A one-dimensional cluster ABC with contact forces

The real line holds one particle A of mass 1, one particle B of mass 1 and one particle C of mass 1. H = Σpᵢ²/2mᵢ + Σgᵢⱼδ(xᵢ − xⱼ) over three pairs (ħ = 1), where g(AB) = −2, g(AC) = −4 and g(BC) = −1. Is ABC stable, and where is the bottom E of its spectrum?

Decimal bounds, including those on the margin of stability, are rounded outwards (lower ones down, upper ones up). Percentages come from the printed bounds.

A pair of reduced mass μ has the cusp exp(−κ|x|), with κ = −μg: κ(AB) = 2 × 1/2 = 1, κ(AC) = 4 × 1/2 = 2 and κ(BC) = 1 × 1/2 = 1/2. So AB is bound at −½ × 1 × 2 = −1, AC is bound at −½ × 2 × 4 = −4 and BC is bound at −½ × 1/2 × 1 = −1/4.

Hall–Post: the internal kinetic energy is the sum of the pairs' relative ones with weights (mᵢ + mⱼ)/3, and each weight divides that pair's energy. That gives E ≥ −1/(2/3) − 4/(2/3) − (1/4)/(2/3) = −63/8 = −7.8750.

Barta: E is at least the least Hψ/ψ of any positive ψ. The product ψ of the three cusps cancels every δ, and decays in each gap at the rate a = Σκ of the pairs spanning it. With vᵢ = −∂ᵢ ln ψ/mᵢ, the three orderings up to reflection have
ordering | a | v | Hψ/ψ = −Σ½mv² | probability
ABC | 3, 5/2 | −3, 1/2, 5/2 | −9/2 − 1/8 − 25/8 = −31/4 | 3/14
ACB | 3, 3/2 | −3, 3/2, 3/2 | −9/2 − 9/8 − 9/8 = −27/4 | 5/14
BAC | 3/2, 5/2 | −3/2, −1, 5/2 | −9/8 − 1/2 − 25/8 = −19/4 | 3/7
The least value, in ABC, proves E ≥ −31/4 = −7.7500. The probabilities go as 1/Πa, and averaging gives E ≤ −171/28 ≤ −6.1071.

The v need not be a gradient. Squaring ∂ᵢ + mᵢvᵢ proves E ≥ −max Σ½mv² whenever the separation speeds of two neighbours, before and after their exchange, add up to at least −2g: 4 for AB, 8 for AC and 2 for BC. The optimum rounds to this, with v reversed and negated in mirror images.
ordering | v | Σ½mv²
ABC | −2.68, 0.46, 2.23 | 6.18345
ACB | −2.87, 1.32, 1.55 | 6.1909
BAC | −1.84, −0.98, 2.83 | 6.17745
In BAC, for instance, BA has 0.86 + 3.14 = 4 with ABC and AC has 3.81 + 4.19 = 8 with BCA. Hence E ≥ −6.1909.

For an upper bound, let the rate in a gap depend freely on the two groups that it separates: a = 2.9 for A–BC, 1.6 for B–AC and 2.6 for C–AB.
ordering | probability, rounded to sum to 1 | v | Σ½mv² | contacts Σga
ABC | 0.2254 | −2.9, 0.3, 2.6 | 7.630 | −5.8 − 2.6 = −8.4
ACB | 0.3662 | −2.9, 1.3, 1.6 | 6.330 | −11.6 − 1.6 = −13.2
BAC | 0.4084 | −1.6, −1, 2.6 | 5.160 | −3.2 − 10.4 = −13.6
The unrounded entries give E ≤ −6.1366, and sums of 3, 8 and 24 such functions give −6.1451, −6.1536 and −6.1549 (0.66 s).

Against E ≤ −6.1549, relative gaps are 28% for Hall–Post, 26% for Barta and 0.47% for the unrounded v, whose bound is −6.1840 (9 ms). Uncertified, the optimum's multipliers (and the trial state) give probability 0.374 (0.395) to BAC, 0.369 (0.364) to ACB and 0.257 (0.241) to ABC, while ⟨δ⟩ is 1.38 (1.35) for AB, 2.12 (2.11) for AC and 1.14 (1.18) for BC.

Thresholds are −4 for B + AC, −1 for C + AB and −1/4 for A + BC. So ABC is stable, by at least 2.1549 and at most 2.1840, against B + AC.